The number of promoted electrons in CaCl⁻ from energy bounds alone

CaCl⁻ has a bond of 2.56 Å, with z pointing from Ca to Cl. Ĥ is the Coulomb Hamiltonian of 10 electrons (28 more are frozen) in 7 orbitals: 9σ² 10σ² 4π⁴ 11σ² of Hartree–Fock (RHF) in def2-TZVP, and the span of their 2 most occupied MP2 natural virtuals. Its rounded integrals define a finite-basis problem, not the continuum one. Energies are in mEh, with totals counted from E(RHF) = −1136.369 Eh. The Fock levels are 9σ −850 (91% on Cl), 10σ −284 (96% on Cl), 4π −261 (98% on Cl), 11σ −25 (99% on Ca) and 5π 234 (98% on Ca). Percentages are uncertified weights of orbitals on atoms and, below, of vectors in excitations i → a of the RHF determinant (only the largest are listed).

ψ is the lowest of 60 ¹A₁ states (in C₂v), and A is the number of promoted electrons, the total occupation of the orbitals that RHF leaves empty. Operators are projected on these states. Enclose ⟨A⟩ in ψ from the concavity of the lowest energy of Ĥ + λA, using a sharp floor under the second level and these trial states, found anew at each λ in fixed orbitals: Ritz vectors in the Hartree–Fock determinant's Krylov spaces. Bounds are rounded outwards. Widths are taken from the printed bounds; other table entries, intermediate steps and diagnostics use unrounded values.

As exceptions, the worked example's bounds on ⟨A⟩, its δ, each λ* and ratios quoted in the text come from the printed numbers. The Ritz bound U is rounded up, and Temple's L down.

The RHF value is 0. A's spectrum lies between A₋ = 0 and A₊ = 4. With ψ as a trial state, the lowest ¹A₁ level of Ĥ + λA obeys E₀(λ) ≤ E₀(0) + λ⟨A⟩. So ⟨A⟩ is enclosed by a Ritz bound U ≥ E₀(0) and Temple's L = E − σ²/(β − E) ≤ E₀(±λ), where E and σ are a trial state's mean energy and spread. β is the second level (at λ = 0, 99% 11σ² → 5π²) rounded down, and is proved by an untimed Cholesky factorization after lifting the lowest state. λ is in mEh.

Krylov 6 (6 functions) has U = −15.5317. At λ = 10, L = −14.54888 − 3.8611²/(250 + 14.54888) ≈ −14.6053, so ⟨A⟩ ≥ (−14.6053 + 15.5317)/10 ≈ 0.092. At λ = −10, L = −16.65239 − 4.8189²/(210 + 16.65239) ≈ −16.7549, so ⟨A⟩ ≤ (−15.5317 + 16.7549)/10 ≈ 0.123.
λ | E | σ | β | L | ⟨A⟩
−50 | −23.2314 | 7.93 | 130 | −23.6421 | ≤ 0.163
−20 | −17.9398 | 5.42 | 190 | −18.0811 | ≤ 0.128
−10 | −16.6524 | 4.82 | 210 | −16.7549 | ≤ 0.123
−5 | −16.0732 | 4.55 | 220 | −16.1610 | ≤ 0.126
−2 | −15.7441 | 4.40 | 226 | −15.8242 | ≤ 0.147
0 | −15.5318 | 4.30 | 230 | −15.6073 | –
2 | −15.3250 | 4.21 | 234 | −15.3961 | ≥ 0.067
5 | −15.0247 | 4.07 | 240 | −15.0898 | ≥ 0.088
10 | −14.5489 | 3.86 | 250 | −14.6053 | ≥ 0.092
20 | −13.6807 | 3.48 | 270 | −13.7233 | ≥ 0.090
50 | −11.5976 | 2.60 | 329 | −11.6174 | ≥ 0.078

Summed over excited states, the uncertified curvature −E₀″(0) is χ = 2×0.440²/283 (94% 11σ² → 5π²) + … ≈ 0.00139. If the uncertainty δ = U − L(0) = 0.0756 and χ stayed constant, ±λ would give a width of 2δ/λ + χλ, which is least, 0.029, at λ* = √(0.1512/0.00139) ≈ 10. Of the actual 0.031, rounding aside, about 47% comes from curvature, 40% from the errors of L and the rest from the error of U.

For each trial space, trying round λ in a range set by λ*, the excitation gap and A's spread, and with the width in units of 0.105, the distance from RHF's 0 to the uncertified true 0.105:
trial | dimension | ms each | δ | λ* | best λ tried | lower | upper | width
RHF | 1 | <0.1 | 21 | 170 | 200, −50 | A₋ | 0.74 | 7.0
Krylov 2 | 2 | 0.2 | 17 | 160 | 200, −50 | 0.0 | 1.1 | 10
Krylov 4 | 4 | 0.4 | 1.1 | 40 | 50, −20 | 0.06 | 0.22 | 1.5
Krylov 6 | 6 | 0.6 | 0.076 | 10 | ±10 | 0.092 | 0.123 | 0.30
Krylov 8 | 8 | 0.8 | 0.0057 | 2.9 | ±2 | 0.1011 | 0.1097 | 0.082

From Krylov 6 to Krylov 8, δ shrinks 13-fold and the width 3.6-fold. Every other configuration has A ≥ 1, so the RHF determinant has a weight of at least 0.8903 in ψ. The largest changes of occupation from RHF are 11σ −0.104 and 5π +0.105 (uncertified).

Varying Ca–Cl, with new orbitals but λ kept near its best value above, Krylov 8 gives:
Ca–Cl | RHF value | β − U | δ | λ | lower | upper
2.20 Å | 0 | 229 | 0.0055 | ±2 | 0.1097 | 0.1185
2.56 Å | 0 | 246 | 0.0057 | ±2 | 0.1011 | 0.1097
3.00 Å | 0 | 256 | 0.0041 | ±2 | 0.0993 | 0.1062
3.50 Å | 0 | 257 | 0.0026 | ±2 | 0.1034 | 0.1088
4.10 Å | 0 | 250 | 0.0013 | ±1 | 0.1148 | 0.1189